A one-dimensional cluster ABCD with contact forces

The real line holds one particle A of mass 1, one particle B of mass 2, one particle C of mass 2 and one particle D of mass 1. H = Σpᵢ²/2mᵢ + Σgᵢⱼδ(xᵢ − xⱼ) over six pairs (ħ = 1), where g(AB) = −3, g(AC) = −1, g(AD) = −1, g(BC) = 0, g(BD) = −1 and g(CD) = 2. Is ABCD stable, and where is the bottom E of its spectrum?

Decimal bounds are rounded outwards (lower ones down, upper ones up). Percentages come from the printed bounds.

A pair of reduced mass μ has the cusp exp(−κ|x|), with κ = −μg: κ(AB) = 3 × 2/3 = 2, κ(AC) = 1 × 2/3 = 2/3, κ(AD) = 1 × 1/2 = 1/2, κ(BC) = 0 × 1 = 0, κ(BD) = 1 × 2/3 = 2/3 and κ(CD) = −2 × 2/3 = −4/3. So AB is bound at −½ × 2 × 3 = −3, AC is bound at −½ × 2/3 × 1 = −1/3, AD is bound at −½ × 1/2 × 1 = −1/4 and BD is bound at −½ × 2/3 × 1 = −1/3.

Hall–Post: the internal kinetic energy is the sum of the pairs' relative ones with weights (mᵢ + mⱼ)/6, and each weight divides that pair's energy. Dropping the CD repulsion leaves E ≥ −3/(1/2) − (1/3)/(1/2) − (1/4)/(1/3) − (1/3)/(1/2) = −97/12 ≥ −8.0834.

Barta: E is at least the least Hψ/ψ of any positive ψ. The product ψ of the six cusps cancels every δ, and decays in each gap at the rate a = Σκ of the pairs spanning it. With vᵢ = −∂ᵢ ln ψ/mᵢ, the twelve orderings up to reflection have
ordering | a | v | Hψ/ψ = −Σ½mv²
ABCD | 19/6, 11/6, −1/6 | −19/6, 2/3, 1, −1/6 | −233/36
ABDC | 19/6, 11/6, −2/3 | −19/6, 2/3, 5/2, −1/3 | −313/36
ACBD | 19/6, 7/6, −1/6 | −19/6, 1, 2/3, −1/6 | −233/36
ACDB | 19/6, 7/6, 8/3 | −19/6, 1, −3/2, 4/3 | −107/12
ADBC | 19/6, 2, −2/3 | −19/6, 7/6, 4/3, −1/3 | −91/12
ADCB | 19/6, 2, 8/3 | −19/6, 7/6, −1/3, 4/3 | −91/12
BACD | 8/3, 11/6, −1/6 | −4/3, 5/6, 1, −1/6 | −113/36
BADC | 8/3, 11/6, −2/3 | −4/3, 5/6, 5/2, −1/3 | −193/36
BCAD | 8/3, 2, −1/6 | −4/3, 1/3, 13/6, −1/6 | −17/4
BDAC | 8/3, 7/6, −2/3 | −4/3, 3/2, 11/6, −1/3 | −169/36
CABD | −2/3, 7/6, −1/6 | 1/3, −11/6, 2/3, −1/6 | −9/4
CBAD | −2/3, 2, −1/6 | 1/3, −4/3, 13/6, −1/6 | −17/4
The least value, in ACDB, proves E ≥ −107/12 ≥ −8.9167. The rate between C and ABD is −2/3, so ψ is not normalizable and is no trial state.

The v need not be a gradient. Squaring ∂ᵢ + mᵢvᵢ proves E ≥ −max Σ½mv² whenever the separation speeds of two neighbours, before and after their exchange, add up to at least −2g: 6 for AB, 2 for AC, 2 for AD, 0 for BC, 2 for BD and −4 for CD. The optimum rounds to this, with v reversed and negated in mirror images.
ordering | v | Σ½mv²
ABCD | −2.61, 0.44, 0.87, 0 | 4.35655
ABDC | −2.51, 0.59, 1.31, 0 | 4.3562
ACBD | −2.66, 0.71, 0.28, 0.66 | 4.3381
ACDB | −2.18, 1.04, −1.04, 0.58 | 4.335
ADBC | −2.42, −0.09, 1.19, 0.05 | 4.35085
ADCB | −2.22, 1.53, −0.39, 0.75 | 4.34925
BACD | −1.6, 1.35, 0.93, 0 | 4.33615
BADC | −1.47, 1.43, 1.52, 0 | 4.33855
BCAD | −1.26, −0.14, 2.28, 0.53 | 4.34685
BDAC | −1.51, −0.07, 1.84, 0.62 | 4.35975
CABD | −0.64, −2.01, 0.91, 1.47 | 4.3382
CBAD | −0.22, −1.34, 1.74, 1.41 | 4.35185
In ABDC, for instance, AB has 3.1 + 2.9 = 6 with BADC, BD has 0.72 + 1.28 = 2 with ADBC and DC has −1.31 − 0.87 = −2.18 with ABCD. Hence E ≥ −4.35975.

For an upper bound, let the rate in a gap depend freely on the two groups that it separates: a = 2.5 for A–BCD, 2.7 for B–ACD, 0.01 for C–ABD, 1.2 for D–ABC, 1.3 for AB–CD, 2.4 for AC–BD and 2.7 for AD–BC.
ordering | probability | v | Σ½mv² | contacts Σga
ABCD | 0.0016 | −2.5, 0.6, 0.05, 1.2 | 4.208 | −7.5 + 2.4 = −5.1
ABDC | 0.1973 | −2.5, 0.6, 1.29, 0.005 | 4.317 | −7.5 − 1.3 + 0.02 = −8.78
ACBD | 0.0009 | −2.5, 0.05, 0.6, 1.2 | 4.208 | −2.5 − 1.2 = −3.7
ACDB | 0.0004 | −2.5, 0.05, −0.3, 1.35 | 4.995 | −2.5 + 4.8 − 2.7 = −0.4
ADBC | 0.0950 | −2.5, −0.2, 1.345, 0.005 | 4.954 | −2.5 − 2.7 = −5.2
ADCB | 0.0004 | −2.5, −0.2, 0, 1.35 | 4.968 | −2.5 + 5.4 = 2.9
BACD | 0.0015 | −1.35, 1.4, 0.05, 1.2 | 3.525 | −8.1 − 1.3 + 2.4 = −7
BADC | 0.1827 | −1.35, 1.4, 1.29, 0.005 | 3.635 | −8.1 − 1.3 + 0.02 = −9.38
BCAD | 0.0007 | −1.35, 0, 1.5, 1.2 | 3.668 | −2.7 − 1.2 = −3.9
BDAC | 0.0990 | −1.35, 0.3, 2.39, 0.005 | 4.724 | −2.7 − 2.4 − 0.01 = −5.11
CABD | 0.2226 | −0.005, −2.39, 0.6, 1.2 | 3.936 | −0.01 − 7.2 − 1.2 = −8.41
CBAD | 0.1979 | −0.005, −1.345, 1.5, 1.2 | 3.654 | −8.1 − 1.2 = −9.3
The unrounded entries give E ≤ −4.1069, and sums of 3, 8 and 24 such functions give −4.1128, −4.1193 and −4.1212 (0.63 s).

Against E ≤ −4.1212, relative gaps are 96% for Hall–Post, 116% for Barta and 5.5% for the unrounded v, whose bound is −4.3470 (20 ms). Dropping the CD repulsion lowers that to −4.698.

The same bound on the fragments gives thresholds of at least −4.1310 for C + ABD, at least −3.5395 for D + ABC, −3 for AB + CD, −2/3 for AC + BD, at least −0.5472 for B + ACD, at least −0.3334 for A + BCD and −1/4 for AD + BC. The upper bound is not below the value for C + ABD, so stability is left open.